Lehmann's bounds on four ³B₂ levels of He₃⁴⁺ beside a charge −1/2 (square, R = 1.25 bohr)

Two electrons move in the continuum around fixed point charges: He(1), He(2), He(3) and X go round a square of side R, where R = 1.25. In atomic units Ĥ = h₁ + h₂ + 1/r₁₂, with h = −∇²/2 − 2/r_He(1) − 2/r_He(2) − 2/r_He(3) + (1/2)/r_X. Energies omit the Coulomb energy among the centres, −2·1/1.25 + 2·4/1.25 − 1/1.768 + 4/1.768 ≈ 6.497. The point group is C2v, with He(1) at (0, 0.88, −0.20), He(2) at (0, 0, 0.68), He(3) at (0, −0.88, −0.20) and X at (0, 0, −1.09). In the sector ³B₂ (transforming like y), the levels are E₀ ≤ E₁ ≤ …, with each multiplet counted once. Enclose the lowest few together.

Energy bounds are rounded outwards (lower ones and ρ down, upper ones up), and certified gaps are rounded up. Heights above E₀ and their percentages come from the printed bounds.

The states of h below −0.69 are counted by the eigenvalues above 1 of its Birman–Schwinger kernel. Expanding that in 2024 Sturmians, with a bound on the rest, shows that eigenvalue number 31 is at most 0.976, so there are only 30: 13×a₁ + 7×b₂ + 7×b₁ + 3×a₂. Gaussian orbitals |i⟩ approximate those, and 2×b₂ + 4×a₁ + a₂ + 2×b₁ more allow for correlation. Bounds on their residuals prove h ≥ Σ eᵢ|i⟩⟨i| − 0.69(1 − P), where P projects on all 39. These are the main ones used below, with their radius about the centre of |charge|, their mean inverse distance from each kind of centre (which shows where they sit) and their e:

orbital | √⟨r²⟩ | ⟨1/r_He(1)⟩ | ⟨1/r_He(2)⟩ | ⟨1/r_X⟩ | e
1a₁ | 0.920 | 1.07 | 1.70 | 0.70 | −5.243
1b₂ | 1.17 | 1.41 | 0.82 | 0.73 | −4.005
2a₁ | 1.19 | 1.08 | 1.45 | 0.73 | −3.521
2b₂ | 2.0 | 0.65 | 0.69 | 0.49 | −1.861
3b₂ | 2.6 | 0.53 | 0.46 | 0.45 | −1.579
4b₂ | 3.6 | 0.38 | 0.38 | 0.34 | −1.016
5b₂ | 3.6 | 0.37 | 0.36 | 0.33 | −0.993
6b₂ | 3.5 | 0.34 | 0.34 | 0.33 | −0.942

Without repulsion a configuration has its bare energy, the sum of its e. A state with an electron outside P is only known to lie above −5.243 − 0.69 = −5.933, a ceiling on every bound from these orbitals. Bazley's projection restores part of the repulsion: by Cauchy–Schwarz, 1/r₁₂ is at least the operator that is (Q r₁₂ Q)⁻¹ on a set Q of configurations and 0 elsewhere, so that replacement lowers every level.

Alone in Q, a configuration is lifted by 1/⟨r₁₂⟩, which is less than its true ⟨1/r₁₂⟩, while the others stay at their bare energies. The lowest few are:

sector | configuration | bare | ⟨r₁₂⟩ | bare + 1/⟨r₁₂⟩ | ⟨1/r₁₂⟩
³B₂ | 1a₁ 1b₂ | −5.243 − 4.005 = −9.248 | 1.629 | −8.63 | 0.694
³B₂ | 1b₂ 2a₁ | −4.005 − 3.521 = −7.526 | 1.762 | −6.96 | 0.649
³B₂ | 1a₁ 2b₂ | −5.243 − 1.861 = −7.104 | 1.954 | −6.59 | 0.606
³B₂ | 1a₁ 3b₂ | −5.243 − 1.579 = −6.822 | 2.662 | −6.45 | 0.448
³B₂ | 1a₁ 4b₂ | −5.243 − 1.016 = −6.259 | 3.469 | −5.97 | 0.357
³B₂ | 1a₁ 5b₂ | −5.243 − 0.993 = −6.236 | 3.361 | −5.94 | 0.353
³B₂ | 1a₁ 6b₂ | −5.243 − 0.942 = −6.185 | 3.424 | −5.89 | 0.337

That projection supplies a ρ ≤ Eₙ. Take the lowest n Ritz functions ψ of K correlated Gaussians, with upper bounds λ and residuals r = (Ĥ − λ)ψ. If their matrix of (Ĥ − x)(Ĥ − ρ) has k negative eigenvalues, then at least k levels lie between x and ρ, so Eₙ₋ₖ > x. That is Lehmann's bound. Even with half its kinetic energy, h is certified to stay above −7.6. So with T the electrons' kinetic energy and any s > 0, Ĥ + c ≥ (T + s)/2 for c = 15.2 + s/2. Dividing the product by Ĥ + c gives a weighted bound, in which (ρ + c)μ takes the place of ‖r‖² when x is near λ, for a certified μ ≥ 2⟨r|(T + s)⁻¹|r⟩. For comparison, "one by one" estimates the gap from applying that to single functions from the top down, each taking as its ρ the better of the result for the level above and Bazley's bound on it.

³B₂ has 17·9 (a₁⊗b₂) + 9·4 (b₁⊗a₂) = 189 configurations. With Q made from the lowest orbitals:

orbitals | size of Q | E₀ ≥ | E₁ ≥ | E₂ ≥ | E₃ ≥ | E₄ ≥
2 | 1 | −8.635 | −7.526 | −7.104 | −6.822 | −6.259
3 | 2 | −8.630 | −7.104 | −6.950 | −6.822 | −6.259
6 | 6 | −8.614 | −6.948 | −6.822 | −6.588 | −6.259
9 | 13 | −8.607 | −6.937 | −6.589 | −6.434 | −6.259
13 | 21 | −8.606 | −6.931 | −6.589 | −6.431 | −6.259
30 | 112 | −8.600 | −6.926 | −6.574 | −6.419 | −5.963
34 | 148 | −8.596 | −6.918 | −6.563 | −6.415 | −5.950
39 | 189 | −8.580 | −6.901 | −6.559 | −6.404 | −5.948

Take n = 4, ρ = −5.948, s = 5 and c = 17.7. In brackets is each Ritz value's gap to its weighted lower bound, with both rounded outwards:

K | λ₀ | λ₁ | λ₂ | λ₃ | seconds
8 | −8.400 (5.870) | −6.645 (6.271) | −6.157 (3.919) | −6.082 (3.188) | 0.3
16 | −8.519 (2.131) | −6.812 (3.006) | −6.365 (2.463) | −6.274 (1.726) | 0.5
32 | −8.545 (0.132) | −6.853 (0.882) | −6.499 (0.901) | −6.365 (0.929) | 1.2
64 | −8.556 (0.031) | −6.872 (0.117) | −6.531 (0.273) | −6.384 (0.264) | 3.6
128 | −8.5586 (0.0059) | −6.875 (0.026) | −6.537 (0.060) | −6.389 (0.060) | 15
256 | −8.55913 (0.00100) | −6.8766 (0.0043) | −6.538 (0.011) | −6.3902 (0.0094) | 52

At K = 256, the certified gaps compare with the estimates from the matrix's diagonal alone:

level | ‖r‖²/(ρ − λ) | unweighted gap | μ(ρ + c)/(ρ − λ) | weighted gap | one by one
E₀ | 0.655/2.61113 ≈ 0.25 | 0.27 | 0.000221·11.752/2.61113 ≈ 0.00099 | 0.00100 | 0.0014
E₁ | 0.778/0.9286 ≈ 0.84 | 0.85 | 0.000331·11.752/0.9286 ≈ 0.0042 | 0.0043 | 0.012
E₂ | 0.582/0.590 ≈ 0.99 | 1.2 | 0.000509·11.752/0.590 ≈ 0.010 | 0.011 | 0.042
E₃ | 0.572/0.4422 ≈ 1.3 | 1.2 | 0.000352·11.752/0.4422 ≈ 0.0094 | 0.0094 | 0.0094

level | leading configurations (uncertified) | best enclosure | height above E₀
E₀ | 1a₁ 1b₂ 99% | [−8.56013, −8.55913] | —
E₁ | 1b₂ 2a₁ 99% | [−6.8809, −6.8766] | [1.67823, 1.68353] (±0.16%)
E₂ | 1a₁ 2b₂ 91% | [−6.549, −6.538] | [2.01013, 2.02213] (±0.30%)
E₃ | 1a₁ 3b₂ 91% | [−6.3996, −6.3902] | [2.15953, 2.16993] (±0.24%)